Lower bounds from spin-reflection positivity for a 2×3 ladder in the Hubbard model

The six sites have one orbital each, and the seven bonds are 1–2–3, 4–5–6, 1–4, 2–5 and 3–6. The Hamiltonian is H = −t Σ hᵢⱼ + U Σ nᵢ↑nᵢ↓, where hᵢⱼ = Σσ (c†ᵢσ cⱼσ + h.c.) hops along a bond. Here t = 1 and U = 8, so energies are in units of t.

E(M) is the lowest energy of this finite lattice model with six electrons and Sᶻ = M, that is, with total spin at least M. We certify these energies and the spin gap.

Bounds are rounded outwards (lower ones down, upper ones up), unless marked ≈. Differences and percentages come from the printed numbers.

Sites 1, 3 and 5 form one sublattice, against three in the other, and we start from half the difference, M = 0. Exchange particles and holes for the down spins, with a sign on one sublattice. A state becomes a 20×20 matrix W, indexed by the occupations a of three up electrons and b of three down holes. H acts as L(W) = TW + WT + D∘W, where T is the spinless hopping, ∘ multiplies entries, and D(a, b) = 24 − 8a·b. The cross term is minus a Gram matrix.

Replacing a Hermitian W by |W| can't raise that term and changes no other, so some lowest state has W₀ ⪰ 0 (Lieb). If W ≻ 0 and L(W) ⪰ eW, then E(0) tr(W₀W) = tr(W₀L(W)) ≥ e tr(W₀W). This matrix form of Barta's bound needs only 20×20 factorizations for 400 amplitudes. The one-electron levels are ±2.414, ±1 and ±0.414. W = 1 has L(W) = 2T, so the lowest three give e ≈ 2×(−3.828) = −7.656. The best determinant found gives −1.68259 and a converged Lanczos vector −2.17779. Errors below are measured from the latter, as shares of the correlation energy between the two, 0.49520.

The matrix exp(−βT) is a projected spin-density-wave state, and multiplying its entries by exp(−gD), a Gutzwiller factor, keeps it positive. With tr W² = 1 and δ = 10⁻⁷ added to the diagonal, the largest e and the Rayleigh quotient bracket E(0) (a dash is below −100):

β | g = 0 | g = 0.05 | g = 0.1 | g = 0.2 | g = 0.3
0.1 | [−5.1, −1.31] | [−5.8, −0.9] | [−6.4, −0.6] | [−7.1, −0.3] | [−7.4, −0.1]
0.2 | [−3.11, −1.89] | [−4.3, −1.59] | [−5.3, −1.21] | [−6.5, −0.6] | [−7.1, −0.2]
0.3 | [−8.1, −1.88] | [−3.09, −1.91] | [−4.3, −1.59] | [−6.0, −0.8] | [−6.9, −0.4]
0.5 | [−33, −0.9] | [−6.7, −1.93] | [−2.90, −1.98] | [−5.1, −1.25] | [−6.4, −0.6]
1 | [–, 1.5] | [−20, −0.8] | [−5.1, −1.90] | [−4.1, −1.69] | [−5.6, −0.9]
2 | [–, 3.5] | [−31, 0.6] | [−12.2, −1.1] | [−5.4, −1.73] | [−6.0, −1.0]

The best lower bound here, at β = 0.5 and g = 0.1, errs by 146%, and the best upper bound, at the same point, by 40%. Lanczos vectors grown from W = 1 needn't be positive, so δ is tuned for their lower bounds.

steps | least eigenvalue of W | δ | E(0) ≥ | error | E(0) ≤ | error
4 | 0.07 | 0.03 | −3.12 | 190% | −2.005 | 35%
8 | 0.05 | 0.03 | −2.70 | 105% | −2.1695 | 1.7%
12 | 0.04 | 0.003 | −2.270 | 19% | −2.17762 | 0.034%
16 | 0.04 | 10⁻⁴ | −2.192 | 2.9% | −2.17778 | 0.0020%

After 33 Lanczos steps, W's eigenvalues begin 0.584, 0.516, 0.268, 0.260 and 0.198. With δ = 10⁻⁷ it proves −2.17780 ≤ E(0) ≤ −2.17779, in <0.01 s. Other sectors go the same way.

M | size of W | free electrons | E(M) ≥ | E(M) ≤ | E(M) − E(M − 1)
0 | 20 | −7.656 | −2.1778 | −2.1777 | –
1 | 15 | −6.828 | −1.8851 | −1.8850 | [0.2926, 0.2928]
2 | 6 | −4.828 | −1.2471 | −1.2470 | [0.6379, 0.6381]
3 | 1 | 0.000 | 0.0000 | 0.0000 | [1.2470, 1.2471]

So the ground state is a singlet, and the lowest state of higher spin is 0.2926 to 0.2928 above it, against 0.828 for free electrons.